Ground-state conditions that use the Hamiltonian: 7 electrons in 6 orbitals of H₃C···H···CN with H1 1.31 Å from C2 and 1.29 Å from C6

The reacting complex H₃C···H···CN, with H1 1.31 Å from C2 and 1.29 Å from C6, in a straight line. Bond lengths in Å: C6–N 1.14. We keep 7 electrons in 6 atom-centred combinations of ROHF/cc-pVDZ orbitals of the doublet, and freeze the other 16. They are 1 = s(H1), 2 = sp(C6→H1), 3 = sp(N), 4 = p(C6), 5 = p(N), 6 = sp(C2).

H = Σ h_pq E_pq + ½ Σ (pq|rs)(E_pq E_rs − δ_qr E_ps), where E_pq = a_p†a_q + b_p†b_q, and a and b annihilate up and down electrons. Our bounds are for this finite model, defined by these rounded integrals, with h_pq = h_qp, (pq|rs) = (qp|rs) = (rs|pq) and all others zero. All energies are in millihartree.
h11 = −2205, h22 = −2787, h33 = −2929, h44 = −2562, h55 = −2794, h66 = −1697, h12 = −322, h13 = −10, h16 = −337, h23 = 36, h26 = 41, h36 = −7, h45 = −143
(11|11) = 894, (11|22) = 487, (11|33) = 190, (11|44) = 362, (11|55) = 214, (11|66) = 451, (22|22) = 766, (22|33) = 282, (22|44) = 602, (22|55) = 330, (22|66) = 260, (33|33) = 769, (33|44) = 323, (33|55) = 661, (33|66) = 139, (44|44) = 626, (44|55) = 385, (44|66) = 217, (55|55) = 750, (55|66) = 152, (66|66) = 681
(12|12) = 12, (14|14) = 3, (16|16) = 12, (23|23) = 1, (24|24) = 82, (25|25) = 4, (26|26) = 2, (34|34) = 4, (35|35) = 90, (45|45) = 8, (56|56) = 1
(11|12) = −7, (11|13) = −9, (11|16) = 16, (11|23) = 9, (11|26) = −1, (11|45) = −11, (22|12) = −4, (22|13) = −6, (22|16) = −5, (22|23) = 14, (22|26) = 20, (22|36) = 2, (22|45) = −20, (33|12) = −4, (33|13) = 2, (33|16) = −1, (33|23) = −4, (33|26) = −1, (33|36) = 2, (33|45) = −21, (44|12) = −12, (44|13) = −5, (44|16) = −2, (44|23) = 6, (44|26) = 13, (44|36) = 2, (44|45) = −7, (55|12) = −5, (55|16) = −1, (55|23) = −4, (55|26) = −2, (55|36) = 4, (55|45) = −11, (66|12) = −16, (66|13) = −5, (66|16) = −8, (66|23) = 3, (66|26) = 9, (66|36) = 1, (66|45) = −4
(12|13) = 1, (12|16) = −3, (12|26) = −2, (14|24) = 1, (14|35) = 1, (15|24) = 1, (15|35) = 1, (16|26) = −3, (23|26) = 1, (24|25) = −12, (24|34) = −7, (24|35) = 7, (24|46) = 2, (25|34) = 2, (25|35) = −10, (25|56) = −1, (26|45) = −1, (34|35) = −12, (34|56) = −1, (35|56) = 4

We want to raise a lower bound on the energy E of the lowest doublet by using that it is an eigenstate, and not just any state. The variational 2-RDM (two-electron reduced density matrix) lower bound, or bootstrap, is a semidefinite program. Its unknowns are the one- and two-body moments (expectation values), and it minimizes ⟨H⟩ under conditions that the true state meets. The moments that it finds, the minimizer, need not be those of any state. They can be taken real, and averaged over spin rotations and the changes of orbitals' signs that leave H unchanged. For an open shell, averaging over rotations makes the program smaller but the bound weaker. They obey the sum rules ⟨N⟩ = 7, ⟨E_pq N⟩ = 7⟨E_pq⟩ and ⟨S²⟩ = ¾. The usual conditions are ⟨O†O⟩ ≥ 0 for every O that removes two electrons (the P condition), adds two (Q) or moves one (G), and each splits into a singlet and a triplet block by the spin of O. We first tried the removal and attachment conditions below on top of P, Q and G, with thresholds just under the exact ones, but together they closed under 1% of the gap. So, to give them more to do, we start with P alone. At each step we try further conditions, going on to larger ones, up to a limit, if none gains much. We shortlist them by their results, and from that list keep the cheapest that gains at least half as much as the best.

For orbital 1, say, n1 = E11, m1 = 2 − n1, q1 = n1 − 1, S1 is its spin, and z1 and s1 project on zero and single occupation. A configuration lists the number of electrons in each orbital. The upper bound comes from a trial state, here the lowest doublet eigenvector, at −11754.513. Its main configurations, with their weights rounded down, are 112111 30.3%, 022111 15.0%, 112021 8.2%, 112201 6.8%, 212110 5.2%, 022021 4.9%. Numbers are computed in floating point unless they are called proved. Proved bounds are rounded outwards. Unproved energies and gains can be off by 1 in their last digit, as we round them so that they add up. Working uses the printed numbers, an expectation value given without working uses the unrounded moments, and a 0 may be a small number rounded.

Erdahl's T1 condition is ⟨O†O + OO†⟩ ≥ 0 for any sum O of products of three annihilators. The three-body terms cancel.
If O takes the state into sectors whose energies are all at least E + Δ, then ⟨O†[H, O]⟩ ≥ Δ⟨O†O⟩. With O a combination of single annihilators (removal) or creators (attachment), this is a matrix condition on the two-body moments, as in the extended Koopmans theorem.

We need proved thresholds Δ. The trial state proves E ≤ −11754.513, and P, Q, G and all of T1 prove these bounds on the neighbouring sectors, all rounded outwards.
Removing an electron gives a singlet, at least −11342.363, or a triplet, at least −11291.479. So removal energies are at least −11342.363 − (−11754.513) ≥ 412.
Adding an electron gives a singlet, at least −11729.540, or a triplet, at least −11457.279. So attachment energies are at least −11729.540 − (−11754.513) ≥ 24.

Step 1. P alone gives −15551.300, which leaves a gap of 3796.787. We show a few of the moments, rounded, in units of 10⁻³. We mostly pick ones that differ a lot from the trial state's, or that a test below depends on.
moment | meaning | trial state | minimizer
q5 | excess electrons in p(N) | 53 | −999
z3 | sp(N) empty | 1 | −2490
q1m3 | excess electrons in s(H1) times holes in sp(N) | 0 | −5925
q4q5 | excess electrons in p(C6) times excess electrons in p(N) | −335 | 1005
S1·S3 | spin correlation of s(H1) and sp(N) | −4 | −1199
E21 | an electron from s(H1) to sp(C6→H1) | 752 | 1491
E61 | an electron from s(H1) to sp(C2) | 587 | 905
Against the trial state, the minimizer changes the terms of H that move no electrons by −3517.72. Among the others, it saves most on moving an electron from s(H1) to sp(C6→H1) (−480.19), then an electron from s(H1) to sp(C2) (−218.56).

The largest Δ at which each condition holds in the trial state is 463 for removal and 51 for attachment, and in the minimizer 1511 and −173. That leaves out the eigenvectors of the right-hand side's matrix with eigenvalues under 0.0001.

At each step we search separately for broken removal and attachment inequalities, and reserve up to two numbered tests for them in this step, and up to one in each later step, even if other kinds of test promise more. To find the other numbered tests, we scan thousands of simple inequalities at the minimizer, and pick a few that it breaks, favouring short ones with a large estimated gain.

(1) This tests the energy of adding an electron to p(C6) and p(N), with O = 2 a4† + a5†. We write out the commutator's largest terms, with the moments as plain numbers, and add the others last.
⟨O†[H, O]⟩ = ⟨−1457.75 − 920 m3 + 1205.75 q5 + 1195.5 q4 − 943.5 q4q5 + 627 m3q4 + 806 q1 + …⟩ = −1457.75 − 920(−1.4904) + 1205.75(−0.9985) + 1195.5(−0.9981) − 943.5(1.0045) + 627(1.4942) + 806(0.8614) + 960.56 ≈ −839.79
⟨O†O⟩ = ⟨5/2 − 2 q4 − ½ q5 − 2 E54⟩ = 4.9973
With Δ = 24, ⟨O†[H, O]⟩ − Δ⟨O†O⟩ = −839.79 − 24(4.9973) ≈ −959.73, which is impossible. The trial state gives 280.84. Mixing in 959.73/1240.57 ≈ 77% of the trial state would repair it, so alone it can close at most that much of the gap.

(2) An odd number of electrons in s(H1), sp(C6→H1) and p(N) leaves a net spin. With Y = q1 + q2 + 2 m3 − q5 and T = S1 + S2 − S5, Y + 2Tz is odd, so its square is at least 1, and averaging over rotations gives 3Y² + 4T² ≥ 3.
⟨Y²⟩ = ⟨3 + 4 m3 − s1 − s2 + 8 z3 − s5 + 2 q1q2 + 4 q1m3 − 2 q1q5 + 4 q2m3 − 2 q2q5 − 4 m3q5⟩ = 3000 + 4(−1490) − 1860 − 1186 + 8(−2490) − 0 + 2(−2037) + 4(−5925) − 2(−863) + 4(−3272) − 2(−206) − 4(1493) = −70622
⟨T²⟩ = ⟨¾ s1 + ¾ s2 + ¾ s5 + 2 S1·S2 − 2 S1·S5 − 2 S2·S5⟩ = ¾(1860) + ¾(1186) + ¾(0) + 2(2) − 2(0) − 2(0) = 2288.5
⟨3Y² + 4T² − 3⟩ = 3(−70622) + 4(2288.5) − 3000 = −205712, which is impossible. The trial state gives 2485.

Braces limit O to some orbitals. Three sets in braces give the orbitals for each of O's three factors.
A condition's cost is its number of Lagrange multipliers: one for an equation or inequality, and r(r + 1)/2 for each spin block with r rows, which makes 2034 for P, Q and G. Its least eigenvalue is that of its matrix at the current minimizer, in the moments' units, with a row for each distinct product of operators. Its gain is the rise in the bound when we add it and solve again.
To search for good orbitals for a type of condition, we estimate the gains of many choices, solve with up to three of the most promising, and list the best. Other candidates may just take the orbitals of a numbered test. In all we solve with 14 conditions, and list 10.
condition | cost | least eigenvalue | gain
(1) alone | 1 | – | 124.721
(2) alone | 1 | – | 1243.498
removal energies ≥ 412 | 21 | – | 0.000
attachment energies ≥ 24 | 21 | – | 222.299
T1 on {3,5,6} | 37 | −2491 | 1883.775
triplet Q | 120 | −778 | 2101.751
T1 on {1,4}{1,2,6}{1,2,6} | 130 | −2495 | 2754.359
singlet Q | 231 | −2498 | 2861.426
singlet G | 666 | −8742 | 3731.334
triplet G | 666 | −4251 | 2845.664
We keep T1 on {3,5,6}, and the gap falls to 1913.012.

Step 2.
moment | meaning | trial state | minimizer
m3 | holes in sp(N) | 21 | −1738
q4 | excess electrons in p(C6) | −49 | −971
q1m3 | excess electrons in s(H1) times holes in sp(N) | 0 | −3791
q1q6 | excess electrons in s(H1) times excess electrons in sp(C2) | −155 | −995
E61 | an electron from s(H1) to sp(C2) | 587 | 905

(3) This tests the energy of adding an electron to sp(C6→H1) and sp(C2), with O = a2† − a6†.
⟨O†[H, O]⟩ = ⟨−211.5 E62m3 − 528 − 211.25 m3 + 377 q4 + 470 E62q1 − 475 E62m2 + 373 s2 + …⟩ = −211.5(−2.6091) − 528 − 211.25(−1.738) + 377(−0.9707) + 470(−0.6584) − 475(0.6353) + 373(0.7665) + (−136.05) ≈ −436.34
⟨O†O⟩ = ⟨1 − ½ q2 − ½ q6 + E62⟩ = 1.9647
With Δ = 24, ⟨O†[H, O]⟩ − Δ⟨O†O⟩ = −436.34 − 24(1.9647) ≈ −483.49, which is impossible. The trial state gives 34.85.

(4) X = −q1 − q2 − q6, or 3 less the electrons in s(H1), sp(C6→H1) and sp(C2), takes integer values, so X² ≥ X.
⟨X⟩ = ⟨−q1 − q2 − q6⟩ = −404 − (−210) − (−409) = 215
⟨X²⟩ = ⟨3 − s1 − s2 − s6 + 2 q1q2 + 2 q1q6 + 2 q2q6⟩ = 3000 − 1404 − 766 − 591 + 2(−1116) + 2(−995) + 2(−312) = −4607
⟨½X(X − 1)⟩ = ½(−4607) − ½(215) = −2411, which is impossible. The trial state gives 18.1.

The stability condition is ⟨[O†, [H, O]]⟩ ≥ 0 for every combination O of the E_pq, which keeps N and S and so can't lower the energy.
We solve with 16 conditions, and list 12.
condition | cost | least eigenvalue | gain
(4) alone | 1 | – | 323.414
(3) alone | 1 | – | 155.552
(4) for every choice of orbitals | 20 | – | 769.644
attachment energies ≥ 24 | 21 | – | 195.811
removal energies ≥ 412 | 21 | – | 44.436
T1 on {1,2,6} | 37 | −1733 | 857.701
triplet Q | 120 | −902 | 661.438
T1 on {1,2,6}{1,2,6}{2,4,6} | 163 | −1744 | 1196.815
singlet Q | 231 | −1738 | 1328.512
singlet G | 666 | −5897 | 1847.559
triplet G | 666 | −3064 | 1355.890
stability condition | 666 | – | 45.376
The last addition has raised the gain of removal energies ≥ 412 from 0.000 to 44.436. We keep T1 on {1,2,6}{1,2,6}{2,4,6}, and the gap falls to 716.197.

Step 3.
moment | meaning | trial state | minimizer
q2 | excess electrons in sp(C6→H1) | 239 | 14
z3 | sp(N) empty | 1 | −757
m3q4 | holes in sp(N) times excess electrons in p(C6) | −2 | −1715
S2·S3 | spin correlation of sp(C6→H1) and sp(N) | −2 | −1731
E23 | an electron from sp(N) to sp(C6→H1) | −108 | −1248

(5) This tests the energy of adding an electron to s(H1), sp(C6→H1) and sp(N), with O = 2 a1† + 3 a2† + a3†.
⟨O†[H, O]⟩ = ⟨−5458.5 + 2088.5 E23 + 3456 s2 − 1749 E23n2 + 4139 E21m1 + 3932.25 q1 − 2501.25 q2q4 + …⟩ = −5458.5 + 2088.5(−1.2477) + 3456(0.5724) − 1749(−1.0195) + 4139(0.4028) + 3932.25(−0.3149) − 2501.25(−0.4034) + 2526.64 ≈ −338.43
⟨O†O⟩ = ⟨13/2 − 2 q1 − (9/2) q2 + ½ m3 − 6 E21 − 2 E13 − 3 E23⟩ = 8.1042
With Δ = 24, ⟨O†[H, O]⟩ − Δ⟨O†O⟩ = −338.43 − 24(8.1042) ≈ −532.93, which is impossible. The trial state gives 179.99. So alone it can close at most 532.93/712.92 ≈ 75% of the gap.

(6) X = −2 m3 − q4 takes integer values, so X² ≥ X.
⟨X⟩ = ⟨−2 m3 − q4⟩ = −2(−470) − 140 = 800
⟨X²⟩ = ⟨1 + 4 m3 + 8 z3 − s4 + 4 m3q4⟩ = 1000 + 4(−470) + 8(−757) − 1118 + 4(−1715) = −14914
⟨½X(X − 1)⟩ = ½(−14914) − ½(800) = −7857, which is impossible. The trial state gives 210.

We solve with 14 conditions, and list 10.
condition | cost | least eigenvalue | gain
(5) alone | 1 | – | 2.598
attachment energies ≥ 24 | 21 | – | 7.775
removal energies ≥ 412 | 21 | – | 0.000
(6) for every choice of orbitals | 30 | – | 202.418
T1 on {3,4,5} | 37 | −980 | 207.574
T1 on {3,5}{3,5}{1,2,4,5} | 111 | −863 | 266.677
triplet Q | 120 | −718 | 221.550
singlet Q | 231 | −1161 | 537.366
singlet G | 666 | −2222 | 678.853
triplet G | 666 | −2067 | 500.044
The last addition has cut the gain of attachment energies ≥ 24 from 195.811 to 7.775. We keep singlet Q, and the gap falls to 178.831.

Step 4.
moment | meaning | trial state | minimizer
q2m3 | excess electrons in sp(C6→H1) times holes in sp(N) | 14 | −983
S1·S3 | spin correlation of s(H1) and sp(N) | −4 | −226
E23 | an electron from sp(N) to sp(C6→H1) | −108 | −275
E61q5 | an electron from s(H1) to sp(C2), times excess electrons in p(N) | 30 | 1179
E62q5 | an electron from sp(C6→H1) to sp(C2), times excess electrons in p(N) | −1 | 888
Against the trial state, the minimizer changes the terms of H that move no electrons by −340.49. Among the others, it saves most on moving an electron from sp(N) to sp(C6→H1) (−30.93), then an electron from sp(C6→H1) to sp(C2) (−28.17).

(7) This tests the energy of adding an electron to s(H1), sp(C6→H1) and sp(C2), with O = 2 a1† + a2† + 2 a6†.
⟨O†[H, O]⟩ = ⟨−3630.5 + 2852 E61m1 + 1813 s1 + 1355 s6 − 721 E61q5 + 2857 q1 + 649 E61m3 + …⟩ = −3630.5 + 2852(0.3746) + 1813(0.5584) + 1355(0.6889) − 721(1.1786) + 2857(−0.2762) + 649(0.8253) + 1451.54 ≈ −268.02
⟨O†O⟩ = ⟨9/2 − 2 q1 − ½ q2 − 2 q6 − 2 E21 − 4 E61 − 2 E62⟩ = 2.2506
With Δ = 24, ⟨O†[H, O]⟩ − Δ⟨O†O⟩ = −268.02 − 24(2.2506) ≈ −322.03, which is impossible. The trial state gives 122.49. So alone it can close at most 322.03/444.52 ≈ 72% of the gap.

(8) An orbital that is empty or doubly occupied acts as a spin ½ (Anderson's pseudospin), which adding a pair flips. W = ¼[(n2 − 1)(n3 − 1) + (E23² + E32²)] is a product of the pseudospins of sp(C6→H1) and sp(N). It is ¼ or −¾ if neither is singly occupied, and otherwise 0. So W ≤ ¼(1 − s2).
⟨¼(1 − s2) − W⟩ = ⟨¼ − ¼ q2 − ¼ s2 + ¼ q2m3 − ½ E23²⟩ = 250 − ¼(163) − ¼(642) + ¼(−983) − ½(12) = −203, which is impossible. The trial state gives 40. So alone it can close at most 203/243 ≈ 84% of the gap.

We solve with 14 conditions, and list 10.
condition | cost | least eigenvalue | gain
(8) alone | 1 | – | 13.929
(7) alone | 1 | – | 16.970
removal energies ≥ 412 | 21 | – | 0.000
attachment energies ≥ 24 | 21 | – | 17.987
T1 on {5}{2,3}{4,5} | 24 | −396 | 74.037
(8) for every choice of orbitals | 30 | – | 17.598
T1 on {3,4,5} | 37 | −265 | 62.158
triplet Q | 120 | −621 | 134.177
singlet G | 666 | −1636 | 162.585
triplet G | 666 | −476 | 127.371
The last addition has raised the gain of attachment energies ≥ 24 from 7.775 to 17.987. We keep triplet Q, and the gap falls to 44.654.

Step 5.
moment | meaning | trial state | minimizer
m3 | holes in sp(N) | 21 | 157
q6 | excess electrons in sp(C2) | −61 | 12
m3q4 | holes in sp(N) times excess electrons in p(C6) | −2 | −124
S4·S5 | spin correlation of p(C6) and p(N) | −491 | −567
E61 | an electron from s(H1) to sp(C2) | 587 | 635

(9) This tests the energy of adding an electron to sp(N), with O = a3†.
⟨O†[H, O]⟩ = ⟨−306.25 m3 + 308 m3q5 + 160.5 m3q4 + 140.75 q2m3 + 69.5 m3q6 − 23 E23 − 769 z3 + …⟩ = −306.25(0.1575) + 308(0.1444) + 160.5(−0.1241) + 140.75(0.0604) + 69.5(0.0818) − 23(−0.222) − 769(0.0034) + 5.08 ≈ −1.92
⟨O†O⟩ = ⟨½ m3⟩ = 0.0787
With Δ = 24, ⟨O†[H, O]⟩ − Δ⟨O†O⟩ = −1.92 − 24(0.0787) ≈ −3.81, which is impossible. The trial state gives 3.08. So alone it can close at most 3.81/6.89 ≈ 55% of the gap.

(10) The spin of p(C6) can couple to p(N) only while that holds one electron, and S4·S5 is −¾ in a singlet and ¼ in a triplet. So S4·S5 ≥ −¾ s5.
⟨¾ s5 + S4·S5⟩ = ¾(718) + (−567) = −28.5, which is impossible. The trial state gives 4.5.

We can ask that a few orbitals have a positive reduced density matrix, with only the electron numbers and spins that the other orbitals can complete. Its higher moments are new unknowns, shared with any other condition on those orbitals. A density matrix has a row for each allowed state. Higher moments are chosen to make the least eigenvalue as large as possible, even where kept conditions share them.
We solve with 12 conditions, and list 9.
condition | cost | least eigenvalue | gain
(9) alone | 1 | – | 0.776
density matrix of {4,5} | 15 | −6.2 | 3.712
attachment energies ≥ 24 | 21 | – | 2.391
removal energies ≥ 412 | 21 | – | 0.000
(10) for every choice of orbitals | 30 | – | 2.037
T1 on {3,4,5} | 37 | −47 | 10.377
T1 on {2,3}{4,5}{4,5} | 39 | −56 | 16.934
triplet G | 666 | −32 | 14.069
singlet G | 666 | −129 | 30.534
We keep T1 on {2,3}{4,5}{4,5}, and the gap falls to 27.720.

How much does the threshold matter? The least attachment energy, from the sectors' lowest eigenvalues, is 25.8. We impose the attachment condition with several thresholds, valid or not.
Δ | bound at the start | with our other additions
−176 | −15551.300 | −11782.233
24 | −15329.001 | −11782.092
56 | −15267.037 | −11781.248
81 | −15219.746 | −11779.466
151 | −15089.250 | −11743.234
From Δ = 151 on, a result lies above the trial state's −11754.513. So a threshold that is only guessed can give a false bound.

T2 is like T1, but for products of a creator followed by two annihilators. T2′ extends T2 by letting each of its two squares add its own single annihilators, on any of the same orbitals, to O.
Our five additions cost 590. Leaving out each addition in turn would lose 0.000, 25.328, 408.290, 56.500 and 16.934. So T1 on {3,5,6} could now be dropped. For comparison, P, Q and G leave 9.562 alone, or 0.189 with all of T2′.

For the member of the multiplet with Sz = S, which S₊ annihilates, instead of the average over rotations, P, Q and G alone would cost 5772 and leave an energy gap of 3.666.

For the conditions that we kept, the Lagrange multipliers write H as a constant plus terms with nonnegative expectation values (a sum-of-squares certificate, too long to print). Rounding them and the trial state, checking in exact arithmetic and rounding the result outwards proves −11782.234 ≤ E ≤ −11754.513.
Evaluating the certificate in the trial state shows where the remaining gap is, rounded so as to add up: 8.544 in P, 6.126 in T1 on {1,2,6}{1,2,6}{2,4,6}, 6.943 in singlet Q, 2.390 in triplet Q and 3.717 in T1 on {2,3}{4,5}{4,5}. The other condition has under 0.001.